Three spinless fermions in a box with two barriers, in one dimension

Three spinless fermions (ħ = m = 1) move in the continuum between hard walls at x = ±6, in the potential v(x) = 0.5χ[−2.5, −1.5] + 4χ[1.75, 2.25], where χ is 1 on its interval and 0 elsewhere. They have the softened dipolar repulsion w(r) = 0.5/(r² + 0.5625)^(3/2). E is the lowest level, and E′ the second level.

Bounds, including those on one-particle levels and Onsager's cost, are rounded outwards (lower ones down, upper ones up). Tabulated gaps come from the printed numbers.

The lowest one-particle levels are:
orbital | free wavenumber | energy to first order in v | certified at least
1 | (1/12)π | 0.0343 + 0.3120 | 0.1666
2 | (1/6)π | 0.1371 + 0.3106 | 0.2773
3 | (1/4)π | 0.3084 + 0.0084 | 0.3159
4 | (1/3)π | 0.5483 + 0.3051 | 0.7803
5 | (5/12)π | 0.8567 + 0.3012 | 1.1105
Dropping w gives E ≥ 0.1666 + 0.2773 + 0.3159 = 0.7598.

Onsager: w is positive definite, so the three particles with countercharges 0.5, 0.5 and 0.5 at −3.75, −0.25 and 4 have energy ≥ 0, self-terms included. In place of their repulsion, v gains 0.5w(|x + 3.75|) + 0.5w(|x + 0.25|) + 0.5w(|x − 4|), at a cost of ½(3 + 0.5² + 0.5² + 0.5²)w(0) + 0.25w(3.5) + 0.25w(4.25) + 0.25w(7.75) ≤ 2.227. The new levels give E ≥ 0.436 + 0.572 + 0.632 − 2.227 = −0.587, worse than dropping w.

A preliminary trial state gives E ≤ 0.81. Bazley's inequality w ≥ P[P(w + c)⁻¹P]⁻¹P − c holds for any projection P and shift c > 0. If P keeps the orbital products with energy under the cutoff 0.81 + 3c, all others stay at or above 0.81, and a finite matrix gives the bound. Projected singly, the pairs in the orbitals (1,2,3), even or odd under exchange, would trade means for harmonic means:
pair | number | ⟨w⟩ | 1/⟨1/(w + 0.15)⟩ − 0.15
(1,2) odd | 1 | 0.079 − 0.066 ≈ 0.013 | 0.009
(1,3) odd | 1 | 0.169 − 0.147 ≈ 0.022 | 0.016
(2,3) odd | 1 | 0.171 − 0.162 ≈ 0.009 | 0.007
First order is about 0.7598 + 0.013 + 0.022 + 0.009 ≈ 0.804. The cutoff 1.26 keeps two states and gives 0.792. The best trial state's main configurations in the first eight orbitals have these uncertified weights.
orbitals | energy | in that matrix's lowest state | in the best trial state
(1,2,3) | 0.1666 + 0.2773 + 0.3159 = 0.7598 | 1.0000 | 0.9973
(2,3,4) | 0.2773 + 0.3159 + 0.7803 = 1.3735 | left out | 0.0015
(1,3,4) | 0.1666 + 0.3159 + 0.7803 = 1.2628 | left out | 0.0006
all others | – | under 0.0005 | 0.0006

Rayleigh–Ritz gives upper bounds, and gaps are relative to w's effect, 0.0409.
c | cutoff | states | lower | upper | gap | time
0.15 | 1.26 | 2 | 0.792 | 0.804 | 29% | 30 ms
0.3 | 1.71 | 8 | 0.7971 | 0.8018 | 11% | 30 ms
0.7 | 2.91 | 23 | 0.7994 | 0.8012 | 4.4% | 30 ms
1.5 | 5.31 | 87 | 0.80038 | 0.80082 | 1.1% | 40 ms
3 | 9.81 | 268 | 0.80061 | 0.80075 | 0.34% | 60 ms
7 | 21.81 | 1069 | 0.800660 | 0.800727 | 0.16% | 0.61 s
At the fixed cutoff 9.81, c = 0.15 gives 0.80020, c = 1.5 gives 0.80055, c = 3 gives 0.80061 and c = 3.3 gives only the omitted states' 9.81 − 3 × 3.3 = −0.09. Altogether 0.800660 ≤ E ≤ 0.800727. Even without w, the enclosures of the orbital energies would leave a gap of 6.6×10⁻⁵.

The same method encloses the other states.
state | bound without w | main orbitals and weight | lower | upper | minus E
second level | 1.2242 | (1,2,4), 85% | 1.31214 | 1.31227 | [0.511413, 0.511610]
third level | 1.2628 | (1,3,4), 84% | 1.41394 | 1.41410 | [0.613213, 0.613440]

Other repulsions give:
w | E | E′ − E
0.05/(r² + 0.5625)^(3/2) | [0.76425, 0.76433] | [0.47078, 0.47099]
0.125/(r² + 0.5625)^(3/2) | [0.77061, 0.77069] | [0.47931, 0.47952]
0.25/(r² + 0.5625)^(3/2) | [0.78093, 0.78100] | [0.49147, 0.49169]
0.75/(r² + 0.5625)^(3/2) | [0.81935, 0.81944] | [0.52771, 0.52800]